Two strictly correlated electrons in a Gaussian dot with a dome-shaped core

In the continuous plane, two electrons have a density ρ that is the sum of a part ∝ (1 − r²/4)² for r < 2, holding 1.5, and a part ∝ exp(−r²/25), holding 0.5. Pairs at distance d repel with w = 1/d. V is the least mean repulsion of any plan, a joint distribution of the two positions with density ρ.

Bounds on the repulsion are rounded outwards (lower ones down, upper ones up). Gaps come from the printed numbers.

The distance is at most r₁ + r₂, with equality on opposite sides of the centre. Its mean is therefore at most ∫rρ ≈ 1.5·(32/35) + 0.5·4.431 ≈ 3.587, and as w is falling and convex, V ≥ w(∫rρ) ≥ 0.278. Placing the second electron at −r₁ gives V ≤ ∫ρ/(4r) ≤ 0.645. Convexity also makes it best to match small radii with large ones, since swapping partners brings two distances closer together whenever one pair has both larger radii. With N(r) the mean number within r, the optimal plan has N(r₁) = t and N(r₂) = 2 − t, for t uniform in (0, 1). The two radii meet at r = 1.09.

To bound its energy, cut t into K equal slices. Since w is convex, a pair's mean repulsion in a slice is at least w at its mean distance (Jensen), and at most the chord of w there, drawn across all distances that the positions' ranges allow (w at the least, if they are unbounded). For K = 5, with the chords from unrounded radii:
t | inner radius | outer radius | mean distance | repulsion ≥ | ≤
0 to 0.2 | 0 to 0.428 | 4.79 to ∞ | 0.282 + 6.73 | 0.142 | 0.209
0.2 to 0.4 | 0.428 to 0.620 | 2.36 to 4.79 | 0.5280 + 3.574 | 0.243 | 0.272
0.4 to 0.6 | 0.620 to 0.782 | 1.48 to 2.36 | 0.7024 + 1.714 | 0.413 | 0.429
0.6 to 0.8 | 0.782 to 0.934 | 1.26 to 1.48 | 0.858 + 1.36 | 0.450 | 0.454
0.8 to 1 | 0.934 to 1.09 | 1.09 to 1.26 | 1.01 + 1.17 | 0.458 | 0.461

Averaging over the slices, with the last upper bound standing for V in gap/V:
K | V ≥ | V ≤ | gap/V | time
1 | 0.278 | 0.919 | 186% | <0.01 s
2 | 0.326 | 0.540 | 62% | <0.01 s
5 | 0.3412 | 0.3650 | 6.9% | <0.01 s
20 | 0.34433 | 0.34634 | 0.58% | 0.02 s
100 | 0.344602 | 0.344754 | 0.044% | 0.1 s
500 | 0.3446172 | 0.3446329 | 0.0046% | 0.5 s

The dual certificate is the Kantorovich potential u, with u′(r) = w′(r + f), where f is the partner's radius, and u(∞) = 0. Then u(r₁) + u(r₂) − w(d) is greatest on the plan, where it equals 0.682, so V = ∫ρu − 0.682. Uncertified values:
r | N(r) | f | w(r + f) | u(r) | u(f)
0.094 | 0.010 | 9.88 | 0.100 | 0.681 | 0.101
0.21 | 0.050 | 7.59 | 0.128 | 0.679 | 0.130
0.37 | 0.152 | 5.463 | 0.171 | 0.676 | 0.177
0.53 | 0.300 | 3.57 | 0.244 | 0.669 | 0.256
0.66 | 0.447 | 1.81 | 0.405 | 0.656 | 0.430
0.78 | 0.598 | 1.479 | 0.443 | 0.634 | 0.490
0.9 | 0.755 | 1.301 | 0.454 | 0.610 | 0.526
1 | 0.887 | 1.1814 | 0.458 | 0.589 | 0.551
1.1 | 1.015 | 1.08 | 0.459 | 0.568 | 0.573
1.4 | 1.339 | 0.829 | 0.449 | 0.506 | 0.624
2.4 | 1.603 | 0.618 | 0.331 | 0.351 | 0.662
5.5 | 1.851 | 0.367 | 0.170 | 0.176 | 0.676